Certified bond orders and charges of a sawtooth ring of 4 triangles in the Hubbard model

The eight sites have one orbital each, and the 12 bonds are 1–2–3–4, 1–4, 1–5, 1–6, 2–5, 2–7, 3–7, 3–8, 4–6 and 4–8. The Hamiltonian is H = −t Σ hᵢⱼ + U Σ nᵢ↑nᵢ↓, where hᵢⱼ = Σσ (c†ᵢσ cⱼσ + h.c.) hops along a bond. Here t = −1 and U = 2, so energies are in units of |t|.

Consider the lowest state of this finite lattice model with eight electrons and total spin S = Sᶻ = 0, or the equal mixture if there are several. We bound its expectation values of nine local operators X, such as h₁₂, n₁, n₅↑n₅↓ and S₁·S₅. A bond's order is ⟨hᵢⱼ⟩/2.

Bounds are rounded outwards (lower ones down, upper ones up). Ratios and percentages come from the printed numbers.

The one-electron levels are −2, −1.414 (twice), −1.236, 0, 1.414 (twice) and 3.236, so eight free electrons close a shell below a gap of 1.236. Site by site, the frontier orbitals are (0.26, 0.26, 0.26, 0.26, −0.43, −0.43, −0.43, −0.43) at −1.236 and (0, 0, 0, 0, 0.50, −0.50, −0.50, 0.50) at 0. A Lanczos vector of spin 0 over 4900 determinants shows that the lowest singlet has ⟨H⟩ ≤ −8.5172, against −8.0759 for the best determinant found, a correlation energy of 0.4413. So that singlet's ⟨X⟩ lies between the least and greatest values over all moments that obey its ceiling on ⟨H⟩, make ⟨A†B⟩ a positive semidefinite matrix, and have ⟨A†Z⟩ = 0 for Z = Σnᵢ − 8 and the total Sᶻ and S⁺. They are also invariant under spin rotations and the eight permutations of the sites that preserve H. A and B run over 1, cᵢσ, nᵢ, nᵢ↑nᵢ↓, cᵢ↑cᵢ↓ and the spins Sᵢ and the families below, together with adjoints, spin-rotated images and i ↔ j.

level | added | moments | ⟨H⟩ ≥ | room under the ceiling | room/correlation energy | seconds for all X
1 | nᵢ↓cᵢ↑ on the 8 sites | 56 | −8.9449 | 0.4277 | 97% | 0.7
2 | Sᶻᵢcⱼ↑ + S⁻ᵢcⱼ↓ on the 12 bonds; Sᶻᵢcₖ↑ + S⁻ᵢcₖ↓ on the 14 pairs i, k two bonds apart | 263 | −8.5818 | 0.0646 | 15% | 3.5
3 | nᵢcⱼ↑ on the 12 bonds; c†ᵢσ cⱼσ′ and cᵢσ cⱼσ′ on the 12 bonds; c†ⱼ↓cᵢ↑cᵢ↓ on the 12 bonds | 632 | −8.5471 | 0.0299 | 6.8% | 26
4 | stationarity conditions, ⟨[H, A†B]⟩ = 0, true of any eigenstate, for A and B of the form cᵢ↑ or nᵢ↓cᵢ↑ | 632 | −8.5462 | 0.0290 | 6.6% | 19

Each end of each interval on ⟨X⟩ has its own verified certificate.

X | free electrons | level 1 | level 2 | level 3 | level 4 | symmetry-averaged trial state
h₁₂ | −0.724 | [−0.92, −0.43] | [−0.810, −0.658] | [−0.790, −0.684] | [−0.757, −0.714] | −0.736
h₁₅ | −1.154 | [−1.18, −0.85] | [−1.133, −1.014] | [−1.122, −1.040] | [−1.100, −1.065] | −1.092
h₁₂ − h₁₅ | 0.430 | [−0.03, 0.71] | [0.21, 0.47] | [0.259, 0.428] | [0.311, 0.379] | 0.356
n₁ | 1.138 | [0.89, 1.22] | [1.012, 1.146] | [1.0353, 1.1267] | [1.0710, 1.0896] | 1.0830
n₅ | 0.862 | [0.78, 1.11] | [0.854, 0.988] | [0.8733, 0.9647] | [0.9104, 0.9290] | 0.9170
n₁↑n₁↓ | 0.324 | [0.09, 0.34] | [0.199, 0.290] | [0.2166, 0.2783] | [0.2387, 0.2580] | 0.2525
n₅↑n₅↓ | 0.186 | [0.025, 0.211] | [0.095, 0.175] | [0.1123, 0.1660] | [0.1313, 0.1471] | 0.1426
S₁·S₂ | −0.049 | [−0.59, 0.59] | [−0.097, −0.025] | [−0.082, −0.038] | [−0.075, −0.043] | −0.057
S₁·S₅ | −0.125 | [−0.59, 0.43] | [−0.189, −0.127] | [−0.1758, −0.1389] | [−0.1699, −0.1446] | −0.1550

Level 2 proves that ⟨h₁₂⟩ > ⟨h₁₅⟩, that the interaction lowers ⟨n₅↑n₅↓⟩ and that the interaction lowers ⟨S₁·S₅⟩. Subtracting level 4's intervals of h₁₂ and h₁₅ would give [0.308, 0.386], 1.15 times as wide as bounding the difference itself. Stationarity narrows the intervals by 27% for S₁·S₂ up to 80% for n₅.

A worse trial state raises the ceiling. At level 3 the interval for h₁₅ then grows like this:

ceiling raised by | room | interval | width/√room
0 | 0.0299 | [−1.122, −1.040] | 0.47
0.03 | 0.0599 | [−1.135, −1.021] | 0.47
0.09 | 0.1199 | [−1.152, −0.991] | 0.46
0.4 | 0.4299 | [−1.190, −0.886] | 0.46

From the first row to the third, the width goes as the room to the power 0.49, near the ½ expected if the least energy at fixed ⟨X⟩ is quadratic in ⟨X⟩.